Spectral gap of a quantum tree with twelve vertices and eleven wires

The wires are AB, CD, EF, EL of length 1; AC, AH, BE, BI, CJ, DG, DK of length 2. The Hamiltonian is −d²/dx², with ψ continuous and outgoing slopes that add up to zero at each vertex, so λ₁ = 0. Bound the gap λ₂. How far does it rise when two vertices are merged?

Bounds are rounded outwards (lower ones down, upper ones up). Percentages and ratios come from the printed bounds.

Cutting any wire disconnects the graph, so rearrangement compares it only with an interval of the same length 18 (Nicaise): λ₂ ≥ π²/324 ≥ 0.0304.

From above, take ψ linear on each wire, with A = 3, B = 7, C = −7, D = −10, E = 12, F = 12, G = −11, H = 3, I = 8, J = −8, K = −11, L = 12.

wire | ℓ | ∫ψ′² | ∫ψ | ∫ψ²
AB | 1 | 16 | 5 | 79/3
AC | 2 | 50 | −4 | 74/3
AH | 2 | 0 | 6 | 18
BE | 2 | 25/2 | 19 | 554/3
BI | 2 | 1/2 | 15 | 338/3
CD | 1 | 9 | −17/2 | 73
CJ | 2 | 1/2 | −15 | 338/3
DG | 2 | 1/2 | −21 | 662/3
DK | 2 | 1/2 | −21 | 662/3
EF | 1 | 0 | 12 | 144
EL | 1 | 0 | 12 | 144
all | 18 | 179/2 | −1/2 | 3844/3

With its mean removed, λ₂ ≤ (179/2)/(3844/3 − (−1/2)²/18) = 6444/92255 ≤ 0.06985.

On all such functions, ∫ψ′² − 0.069∫ψ² has the diagonal (1.885, 1.885, 1.885, 1.885, 2.408, 0.977, 0.454, 0.454, 0.454, 0.454, 0.454, 0.977) and the off-diagonals −1.0115 for ℓ = 1 and −0.523 for ℓ = 2. Of its pivots 1.89, 1.34, 1.68, 1.28, 2.19, 0.511, 0.239, 0.187, 0.058, −0.543, 0.759, 0.0011, one is negative, so these functions' gap exceeds 0.069. The rest of a general ψ vanishes at the vertices, adds its energy without a cross term, and costs at least π²/4. By Cauchy–Schwarz, 1/λ₂ ≤ 1/0.069 + 4/π², so λ₂ ≥ 0.06712. Dividing the wires into equal elements, the same two arguments give:

length | nodes | lower | upper | width/upper | time
1 | 19 | 0.06784 | 0.06831 | 0.69% | 1 ms
1/2 | 37 | 0.06790 | 0.06803 | 0.19% | 2 ms
1/4 | 73 | 0.067919 | 0.067949 | 0.044% | 5 ms
1/8 | 145 | 0.0679231 | 0.0679305 | 0.011% | 10 ms

On a wire of length ℓ, a solution of energy k² is fixed by its end values, which allows an exact count. The number of levels below k² is Σ⌊kℓ/π⌋ plus the number of negative Gaussian pivots of the vertex matrix with diagonal Σ cot kℓ and off-diagonals −1/sin kℓ.

Here every kℓ is below π, so only the pivots count.

k | pivots, A to L | count
0.26062 | 7.23, 5.15, 6.45, 4.90, 8.42, 1.96, 0.916, 0.717, 0.219, −2.18, 2.87, 5.6×10⁻⁵ | 1
0.26063 | 7.23, 5.15, 6.45, 4.90, 8.42, 1.96, 0.916, 0.716, 0.218, −2.18, 2.87, −0.00012 | 2

The count alone gives 0.0679227 ≤ λ₂ ≤ 0.0679280, and its lower bound is 2.2 times the first one. The elements' best lower bound is sharper, so in all 0.0679231 ≤ λ₂ ≤ 0.0679280.

Merging is one constraint, so the new gap lies between λ₂ and λ₃. The same count gives λ₃ ≤ 0.2340, and is repeated for eight of the 66 pairs, starting where the trial ψ differs most.

merged | trial ψ at its vertices | new λ₂ ≥ | new λ₂ ≤ | change of midpoint
E with G | 12, −11 | 0.18949 | 0.18950 | +179%
E with J | 12, −8 | 0.13070 | 0.13071 | +92%
B with K | 7, −11 | 0.14615 | 0.14616 | +115%
G with H | −11, 3 | 0.094131 | 0.094132 | +39%
A with F | 3, 12 | 0.083635 | 0.083636 | +23%
H with I | 3, 8 | 0.071107 | 0.071108 | +4.7%
G with J | −11, −8 | 0.069788 | 0.069789 | +2.7%
E with L | 12, 12 | 0.068049 | 0.068050 | +0.18%

Among these, the largest rise is 179%, for E with G.